Saturation field of competing exchange on a modulated body-centred cubic lattice, J = (−1, 0.5, 0.6)

Spins 1/2 sit on an infinite body-centred cubic lattice with a periodic pattern of couplings. Its 3D cell has two sites (A1, A2), and A2(0,0,1) is A2 shifted by (0,0,1) cells. Each cell's eight bonds form three symmetry classes:
class 1, J₁ = −1: A1–A2, A1–A2(0,0,1) (making chains)
class 2, J₂ = 0.5: A1–A2(1,1,0), A1–A2(1,1,1) (making chains)
class 3, J₃ = 0.6: A1–A1(1,0,0), A1–A1(0,1,0), A2–A2(1,0,0), A2–A2(0,1,0) (making sheets)
H = Σ J Sᵢ·Sⱼ − h Σ Sᶻᵢ counts each bond once, with ħ = 1. Bound h*, the least h at which the fully polarized state is a ground state.

Bounds are rounded outwards (lower ones down, upper ones up). Gaps come from the printed bounds.

Let p₁, p₂, p₃ average the singlet projector Π = 1/4 − S·S by class, and n average ν = 1/2 − Sᶻ. A cell's energy exceeds the polarized state's by 2p₁ − p₂ − 2.4 p₃ + 2hn. Since 0 ≤ Πᵢⱼ ≤ νᵢ + νⱼ, and the antiferromagnetic couplings sum to 3.4 at A1, h* ≤ 3.4.

Give a magnon, or one flipped spin, the amplitudes u = 1, 1 on A1, A2, changing sign with each step along the first or second axis. A bond's Π is then (Δu)²/2, and by class Σ(Δu)² is 0, 0 and 4 × 2² = 16. So h* ≥ (0.6 × 16)/(2 × 2) = 12/5 = 2.4.

This optimized state lies below the polarized one for h under its entry, by interval arithmetic.
state | h* ≥
one magnon, with Bloch phases (133°, 133°, 0°) per cell | 2.667
A search for compact bound states of two, three or four magnons found none that beats one magnon.

Spread the coefficients of 2p₁ − p₂ − 2.4 p₃ + 2hn over a cluster to make an operator W, perhaps with added terms whose weights cancel over equivalent places. If W ≥ 0, then summing its symmetry copies shows that no state lies below the polarized one, so h* ≤ h. Here is one of 12 clusters tried with tuned weights, the best trade-off of bound and simplicity in its size range:
I, a class-2 bond with four of its 14 neighbours: A1, A2(1,1,0), A1(1,0,0), A1(0,1,0), A2(1,0,0), A2(0,1,0)
The table has the best h at which a search by Newton's method certified each, to 0.001, with the number of free weights in brackets.
cluster | sites | equal weights | tuned weights | added pair terms | added three-site terms | gap relative to 2.667 | seconds
I | 6 | 5.028 | 2.668 (1) | none free | none free | 0.037% | 1

At h = 2.67, number the sites of I from 1 to 6 and share out these weights evenly:
Π, class 1, total 2: 2 over 3–5, 4–6
Π, class 2, total −1: −1 over 1–2
Π, class 3, total −2.4: −2.4 over 1–3, 1–4, 2–5, 2–6
ν, total 5.34: 3.513 over 1, 2; 1.827 over 3, 4, 5, 6
With 1 to 6 flipped spins, W's lowest levels are 0.00079, 0.046, 0.21, 0.42, 1.9, 5.3. Interval Cholesky factorization proves W ≥ 0.00078 outside the polarized state, where it vanishes, so h* ≤ 2.67. The table's 2.668 comes from a separate certificate at that h, with the weights tuned to seven decimals.

The best upper bound is the table's entry for I with tuned weights, whose certificate isn't printed. So 2.667 ≤ h* ≤ 2.668. The two sides are only 0.001 apart.